Magnetization steps of spins 3/2 on a 2×3 grid

All 6 sites have spin s = 3/2. H = Σ J Sᵢ·Sⱼ over 7 bonds:
J = 1 on 1–2, 1–4, 2–3, 2–5, 3–6, 4–5, 5–6
Bound the lowest energy E(S) of each total spin. With M the total Sᶻ, which M are provably the ground state's in H − hM?

Bounds on E(S) are rounded outwards (lower ones down, upper ones up). Gaps, steps and percentages come from the printed numbers.

The polarized state has E(9) = 7×2.25 = 15.75. A magnon Σ uᵢS⁻ᵢ lowers this by ε if εuᵢ = Σⱼ J sⱼ(uᵢ − uⱼ). Here Σⱼ J sⱼ is 3 on {1,3,4,6} and 4.5 on {2,5}, which leads to ε(ε − 3/2)(ε − 3)(ε − 9/2)²(ε − 15/2) = 0. The largest ε is 7.5. With each spin split into 2s spins 1/2, magnons are bosons whose hard cores and SᶻSᶻ repulsion (J > 0) only raise the energy, so E(9 − k) ≥ 15.75 − 7.5k, and ε is the saturation field. A mode with this ε has u = 2 on {5}, 1 on {1,3}, −1 on {4,6} and −2 on {2}.

For S = 7, split H − 6.25M into solvable pieces, whose minima add up to a lower bound. S(A) sums the spins on the sites A, and a ⊗ b → c gives the sizes of two spins and of their sum. M′ is a piece's own M:
  0.75 S₁·S₄ − 2.25M′ is least at 3/2 ⊗ 3/2 → 2: 0.75×(−0.75) − 2.25×2 = −5.0625; likewise S₃·S₆
  0.5 S₂·S₅ − M′ is least at 3/2 ⊗ 3/2 → 1: 0.5×(−2.75) − 1×1 = −2.375
  0.75 S₂·S(1,3) − 2.75M′ is least at 3/2 ⊗ 3 → 7/2: 0.75×0 − 2.75×(7/2) = −9.625; likewise S₅·S(4,6)
  0.25 S(1,5)·S(2,4) − 1.25M′ is least at 3 ⊗ 3 → 4: 0.25×(−2) − 1.25×4 = −5.5; likewise S(2,6)·S(3,5)
Bonds in several pieces get their full J: 0.75 + 0.25 = 1 on 1–2, 1–4; 0.5 + 2×0.25 = 1 on 2–5 (and bonds equivalent by symmetry). The pieces' fields total 2.75 + 2.25 + 1.25 = 6.25 on 1, 3, 4, 6; 2.75 + 2×1.25 + 1 = 6.25 on 2, 5. The sum is −2×5.0625 − 2.375 − 2×9.625 − 2×5.5 = −42.75, so at M = S, E(S) ≥ −42.75 + 6.25S.

A moment bound minimizes ⟨H⟩ requiring only ⟨O†O⟩ ≥ 0 for spin polynomials O of a given degree (at degree 3, scalars and vectors on connected sites), and that S² acts as S(S+1) in the moments used. From degree 2 it also uses two facts about a sector's lowest state: ⟨[H, Sᵢ·Sⱼ×Sₖ]⟩ = 0, and ⟨[O, [H, O]]⟩ ≥ 0 for O = Σ c Sᵢ·Sⱼ. At S = 7 the sizes are 6 (<0.1 s), 45 (<0.1 s) and 150 (0.1 s) moments. Certified bounds on E(S), with the pieces retuned for each S:
S | multiplets | magnons ≥ | pieces ≥ | degree 1 ≥ | degree 2 ≥ | degree 3 ≥ | trial ≤
8 | 5 | 8.250 | 8.250 | 0.716 | 8.205 | 8.249 | 8.250
7 | 15 | 0.750 | 1.000 | −5.499 | 1.651 | 1.739 | 1.741
6 | 35 | −6.750 | −4.917 | −10.833 | −3.934 | −3.818 | −3.812
5 | 64 | −14.250 | −10.250 | −15.326 | −8.594 | −8.468 | −8.459
4 | 96 | −21.750 | −14.500 | −19.016 | −12.392 | −12.270 | −12.261
3 | 120 | −29.250 | −17.750 | −21.932 | −15.379 | −15.276 | −15.267
2 | 120 | −36.750 | −19.750 | −24.100 | −17.593 | −17.518 | −17.511
1 | 90 | −44.250 | −20.250 | −25.535 | −19.056 | −19.013 | −19.009
0 | 34 | −51.750 | −20.250 | −26.251 | −19.775 | −19.761 | −19.760

Relative to the spectrum's width, about 15.75 + 19.76 = 35.51, the worst gaps to the trial energies are 90% for magnons (at S = 0), 7.0% for pieces (at S = 3), 21% for degree 1 (at S = 8), 0.38% for degree 2 (at S = 5) and 0.025% for degree 3 (at S = 3).

M = S is lowest wherever its trial energy − hS is below the lower bound − hS′ of every other spin S′. That proves these steps below saturation:
  M = 0 between h = 0 and −19.013 + 19.76 = 0.747
  M = 1 between h = −19.009 + 19.761 = 0.752 and −17.518 + 19.009 = 1.491
  M = 2 between h = −17.511 + 19.013 = 1.502 and −15.276 + 17.511 = 2.235
  M = 3 between h = −15.267 + 17.518 = 2.251 and −12.27 + 15.267 = 2.997
  M = 4 between h = −12.261 + 15.276 = 3.015 and −8.468 + 12.261 = 3.793
  M = 5 between h = −8.459 + 12.27 = 3.811 and −3.818 + 8.459 = 4.641
  M = 6 between h = −3.812 + 8.468 = 4.656 and 1.739 + 3.812 = 5.551
  M = 7 between h = 1.741 + 3.818 = 5.559 and 8.25 − 1.741 = 6.509
  M = 8 between h = 8.25 − 1.739 = 6.511 and 15.75 − 8.25 = 7.5
The widest of these, at 8/9 of the full M, spans 13% of the saturation field. The graph is bipartite, so Lieb–Mattis gives S = 0 at h = 0 without any numerics.